Random pinning in a harmonic diamond chain: the zero-point energy

Atoms of mass 1 on the infinite diamond chain (each hub A is linked to the next through two B sites, which share a rung) have one displacement x each. An A site (1/3 of all) has 4 side bonds, and a B site has 2 side bonds and 1 rung bond. A bond costs ½K(x_i − x_j)², with K = 1 (side) and 1 (rung), and each A site has a tether x². Independently, with probability 1/2, each tether has its stiffness multiplied by 9.
Bound the quantum ground-state energy per atom, e, with ħ = 1.

Bounds and ranges, including those in percent, are rounded outwards (lower ends down, upper ends up). Gaps and other percentages come from the printed bounds.

Let ξ = 1 or 9 be the factor on a tether's stiffness, so that ξ_k = ⟨ξᵏ⟩ = 5, 41, 365, 3281, 29525. With D the force-constant matrix in mass-weighted coordinates, e = ½ tr √D per atom. This is 0.946679 to 0.946680 if every ξ = 1, and 1.342180 to 1.342181 if every ξ = 9. It is jointly concave in the ξ's and, as a trace norm, jointly convex in their square roots. By Jensen's inequality, the uniform crystal with ξ = 5 gives e ≤ 1.1796, and that with ξ = 4 = ⟨√ξ⟩² gives e ≥ 1.1312. Raising one ξ lowers D^(−1/2), and with it the slope of e in any other, so e is also concave in the probability. Two pure domains thus give e ≥ 1/2 × 0.946679 + 1/2 × 1.342180 ≥ 1.1444.

At most μ₀ = 1 mode per atom can have ω > 0. The moments μ_k = tr Dᵏ per atom are sums over closed walks on the atoms. Staying has the weight (4 + 2ξ)/m on A and 3/m on B, and stepping along a bond −K/m. Using one tether j times brings a factor ξ_j:
μ₁ = 10/3 + (2/3)ξ₁ = 20/3
μ₂ = 44/3 + (16/3)ξ₁ + (4/3)ξ₂ = 96
μ₃ = 208/3 + 40ξ₁ + 16ξ₂ + (8/3)ξ₃ = 5696/3
μ₄ = 1024/3 + (832/3)ξ₁ + (448/3)ξ₂ + (128/3)ξ₃ + (16/3)ξ₄ = 122768/3
μ₅ = 5200/3 + 1840ξ₁ + (3680/3)ξ₂ + 480ξ₃ + (320/3)ξ₄ + (32/3)ξ₅ = 2704000/3

Now 2e sums ω over the modes, and μ_k sums ω²ᵏ. By Hölder's inequality, e ≤ ½√(μ₀μ₁) ≤ 1.2910 and e ≥ ½√(μ₁³/μ₂) ≥ 0.8784. Polynomials that are nonnegative for ω ≥ 0 and have no odd power beyond ω, summed over the modes, do better:
(ω − 2)²(ω − 4.5)²(ω² + 13ω + 51.25) = ω⁶ − 57.5ω⁴ + 1647.8125ω² − 4943.25ω + 4151.25 ≥ 0, so 9886.5e ≤ 4151.25μ₀ + 1647.8125μ₁ − 57.5μ₂ + μ₃, or e ≤ 1.1648.
ω(ω − 2)²(ω − 5)²(59ω³ + 826ω² + 3971ω + 6860) = 59ω⁸ − 3522ω⁶ + 68219ω⁴ − 563300ω² + 686000ω ≥ 0, so 1372000e ≥ 563300μ₁ − 68219μ₂ + 3522μ₃ − 59μ₄, or e ≥ 1.0779.

Such polynomials with n double roots need the moments up to μ_2n, and the best roots are Gauss nodes. The moments are exact, from an expansion in the fluctuations of ξ with the listed number of terms.
n | μ_2n/μ_(2n−1) | terms | e ≥ | e ≤ | gap/upper bound | seconds from n − 1 to n
2 | 21.6 | 22 | 1.098 | 1.163 | 5.6% | 0.002
3 | 22.2 | 40 | 1.1329 | 1.1472 | 1.2% | 0.002
4 | 22.2 | 66 | 1.1384 | 1.1454 | 0.61% | 0.002
5 | 22.2 | 108 | 1.14334 | 1.14509 | 0.15% | 0.002
6 | 22.2 | 166 | 1.14418 | 1.14489 | 0.062% | 0.003
8 | 22.2 | 362 | 1.144778 | 1.144846 | 0.0059% | 0.004
10 | 22.2 | 759 | 1.144830 | 1.144840 | 0.00087% | 0.006
In all, 1.144830 ≤ e ≤ 1.144840.

The random mixture lies 0.034% to 0.036% above two pure domains. At other probabilities, with n = 15:
probability | μ₁ | μ₂ | e ≥ | e ≤ | excess over domains
0.1 | 68/15 | 544/15 | 0.986379 | 0.986381 | 0.015% to 0.016%
0.25 | 16/3 | 176/3 | 1.045865 | 1.045866 | 0.029% to 0.030%
0.75 | 8 | 400/3 | 1.243608 | 1.243609 | 0.024% to 0.025%
0.9 | 8.8 | 2336/15 | 1.302774 | 1.302775 | 0.010% to 0.012%